Temple's inequality for the Bose–Hubbard model on two triangles that share a side

The bonds ⟨ij⟩ are 1–2, 1–3, 2–3, 2–4, 3–4. N bosons have H = −Σ t(bᵢ†bⱼ + bⱼ†bᵢ) + Σ U nᵢ(nᵢ − 1)/2. Enclose the lowest eigenvalue E₀ for
  (a) N = 2; t = 2; U = 3
  (b) N = 2; t = 3; U = 8
  (c) N = 2; t = 1; U = 1

Bounds on energies and overlaps are rounded outwards (lower ones down, upper ones up). Percentages come from the rounded numbers as printed.

(a) Use the symmetric wavefunction ψ of the N positions, labelled by the sites' occupations. A hop from a site with n bosons then carries a factor n. No off-diagonal element is positive, so by Perron–Frobenius some ground state is nonnegative and has every symmetry. Up to the site permutations (1 4) and (2 3), the amplitudes (with their weights) are ψ₁ on 2000 (2), ψ₂ on 1100 (8), ψ₃ on 1001 (2), ψ₄ on 0200 (2), ψ₅ on 0110 (2). The weight w counts the configurations that share an amplitude, times N!/Π nᵢ!. H is symmetric for the squared norm Σ wψ², and ⟨H⟩ = Σ wψ(Hψ)/Σ wψ². On the amplitudes, H acts as
  (Hψ)₁ = 3ψ₁ − 8ψ₂
  (Hψ)₂ = −2ψ₁ − 2ψ₂ − 2ψ₃ − 2ψ₄ − 2ψ₅
  (Hψ)₃ = −8ψ₂
  (Hψ)₄ = −8ψ₂ + 3ψ₄ − 4ψ₅
  (Hψ)₅ = −8ψ₂ − 4ψ₄

Delete row and column 2. What is left maps (1, 1, 2, 3) to (3, 0, −6, −8), so none of its levels is below the smallest entry-by-entry ratio of the second vector to the first (Barta). By interlacing, the second level of these equations is at least β = −3. Then ⟨(H − E₀)(H − β)⟩ ≥ 0 gives E₀ ≥ ⟨H⟩ − σ²/(β − ⟨H⟩), for a state of variance σ² with ⟨H⟩ < β (Temple), while E₀ ≤ ⟨H⟩.

ψ = (2, 3, 3, 3, 4) has Hψ = (−18, −30, −24, −31, −36), and
  ⟨ψ|ψ⟩ = 8 + 72 + 18 + 18 + 32 = 148
  ⟨ψ|Hψ⟩ = −72 − 720 − 144 − 186 − 288 = −1410
  ⟨Hψ|Hψ⟩ = 648 + 7200 + 1152 + 1922 + 2592 = 13514
So ⟨H⟩ = −1410/148 = −705/74 ≤ −9.5270 and σ² = 13514/148 − (1410/148)² ≈ 0.5466. In terms of the three sums, Temple's bound is (β⟨ψ|Hψ⟩ − ⟨Hψ|Hψ⟩)/(β⟨ψ|ψ⟩ − ⟨ψ|Hψ⟩), so E₀ ≥ [−3·(−1410) − 13514]/[−3·148 + 1410] = −4642/483 ≥ −9.6108.

ψ = (7, 11, 9, 11, 14) has Hψ = (−67, −104, −88, −111, −132), and
  ⟨ψ|ψ⟩ = 98 + 968 + 162 + 242 + 392 = 1862
  ⟨ψ|Hψ⟩ = −938 − 9152 − 1584 − 2442 − 3696 = −17812
  ⟨Hψ|Hψ⟩ = 8978 + 86528 + 15488 + 24642 + 34848 = 170484
So ⟨H⟩ = −17812/1862 = −8906/931 ≤ −9.5660 and σ² = 170484/1862 − (17812/1862)² ≈ 0.0501. Then E₀ ≥ [−3·(−17812) − 170484]/[−3·1862 + 17812] ≥ −9.5737. This state's squared overlap with the ground state is at least (β − ⟨H⟩)/(β − E₀) (Eckart), and so by the lower bound at least 0.998.

Hence −9.5737 ≤ E₀ ≤ −9.5660, a gap of 0.080% of the trial energy's depth below the best unsymmetrized configuration (at 0). Numerically (uncertified) E₀ ≈ −9.56927, so the lower bound has 58% of the slack.

(b) Now
  (Hψ)₁ = 8ψ₁ − 12ψ₂
  (Hψ)₂ = −3ψ₁ − 3ψ₂ − 3ψ₃ − 3ψ₄ − 3ψ₅
  (Hψ)₃ = −12ψ₂
  (Hψ)₄ = −12ψ₂ + 8ψ₄ − 6ψ₅
  (Hψ)₅ = −12ψ₂ − 6ψ₄

Delete row and column 2. What is left maps (1, 1, 3, 5) to (8, 0, −6, −18), so β = −18/5.

ψ = (2, 3, 3, 3, 4) has Hψ = (−20, −45, −36, −36, −54), and
  ⟨ψ|ψ⟩ = 8 + 72 + 18 + 18 + 32 = 148
  ⟨ψ|Hψ⟩ = −80 − 1080 − 216 − 216 − 432 = −2024
  ⟨Hψ|Hψ⟩ = 800 + 16200 + 2592 + 2592 + 5832 = 28016
So ⟨H⟩ = −2024/148 = −506/37 ≤ −13.6756 and σ² = 28016/148 − (2024/148)² ≈ 2.2732. Then E₀ ≥ [−(18/5)·(−2024) − 28016]/[−(18/5)·148 + 2024] = −3239/233 ≥ −13.9013.

ψ = (6, 11, 10, 10, 14) has Hψ = (−84, −153, −132, −136, −192), and
  ⟨ψ|ψ⟩ = 72 + 968 + 200 + 200 + 392 = 1832
  ⟨ψ|Hψ⟩ = −1008 − 13464 − 2640 − 2720 − 5376 = −25208
  ⟨Hψ|Hψ⟩ = 14112 + 187272 + 34848 + 36992 + 73728 = 346952
So ⟨H⟩ = −25208/1832 = −3151/229 ≤ −13.7598 and σ² = 346952/1832 − (25208/1832)² ≈ 0.0515. Then E₀ ≥ [−(18/5)·(−25208) − 346952]/[−(18/5)·1832 + 25208] ≥ −13.7649. This state's squared overlap with the ground state is at least 0.999.

Hence −13.7649 ≤ E₀ ≤ −13.7598, a gap of 0.037% of the trial energy's depth below the best unsymmetrized configuration (at 0). Numerically E₀ ≈ −13.76269, so the upper bound has 57% of the slack.

(c) Now
  (Hψ)₁ = ψ₁ − 4ψ₂
  (Hψ)₂ = −ψ₁ − ψ₂ − ψ₃ − ψ₄ − ψ₅
  (Hψ)₃ = −4ψ₂
  (Hψ)₄ = −4ψ₂ + ψ₄ − 2ψ₅
  (Hψ)₅ = −4ψ₂ − 2ψ₄

Delete row and column 2. What is left maps (1, 1, 4, 5) to (1, 0, −6, −8), so β = −8/5.

ψ = (2, 3, 2, 3, 4) has Hψ = (−10, −14, −12, −17, −18), and
  ⟨ψ|ψ⟩ = 8 + 72 + 8 + 18 + 32 = 138
  ⟨ψ|Hψ⟩ = −40 − 336 − 48 − 102 − 144 = −670
  ⟨Hψ|Hψ⟩ = 200 + 1568 + 288 + 578 + 648 = 3282
So ⟨H⟩ = −670/138 = −335/69 ≤ −4.8550 and σ² = 3282/138 − (670/138)² ≈ 0.2109. Then E₀ ≥ [−(8/5)·(−670) − 3282]/[−(8/5)·138 + 670] = −5525/1123 ≥ −4.9199.

ψ = (8, 12, 10, 13, 15) has Hψ = (−40, −58, −48, −65, −74), and
  ⟨ψ|ψ⟩ = 128 + 1152 + 200 + 338 + 450 = 2268
  ⟨ψ|Hψ⟩ = −640 − 5568 − 960 − 1690 − 2220 = −11078
  ⟨Hψ|Hψ⟩ = 3200 + 26912 + 4608 + 8450 + 10952 = 54122
So ⟨H⟩ = −11078/2268 = −5539/1134 ≤ −4.8844 and σ² = 54122/2268 − (11078/2268)² ≈ 0.0052. Then E₀ ≥ [−(8/5)·(−11078) − 54122]/[−(8/5)·2268 + 11078] ≥ −4.8861. This state's squared overlap with the ground state is at least 0.999.

Hence −4.8861 ≤ E₀ ≤ −4.8844, a gap of 0.035% of the trial energy's depth below the best unsymmetrized configuration (at 0). Numerically E₀ ≈ −4.88538, so the upper bound has 58% of the slack.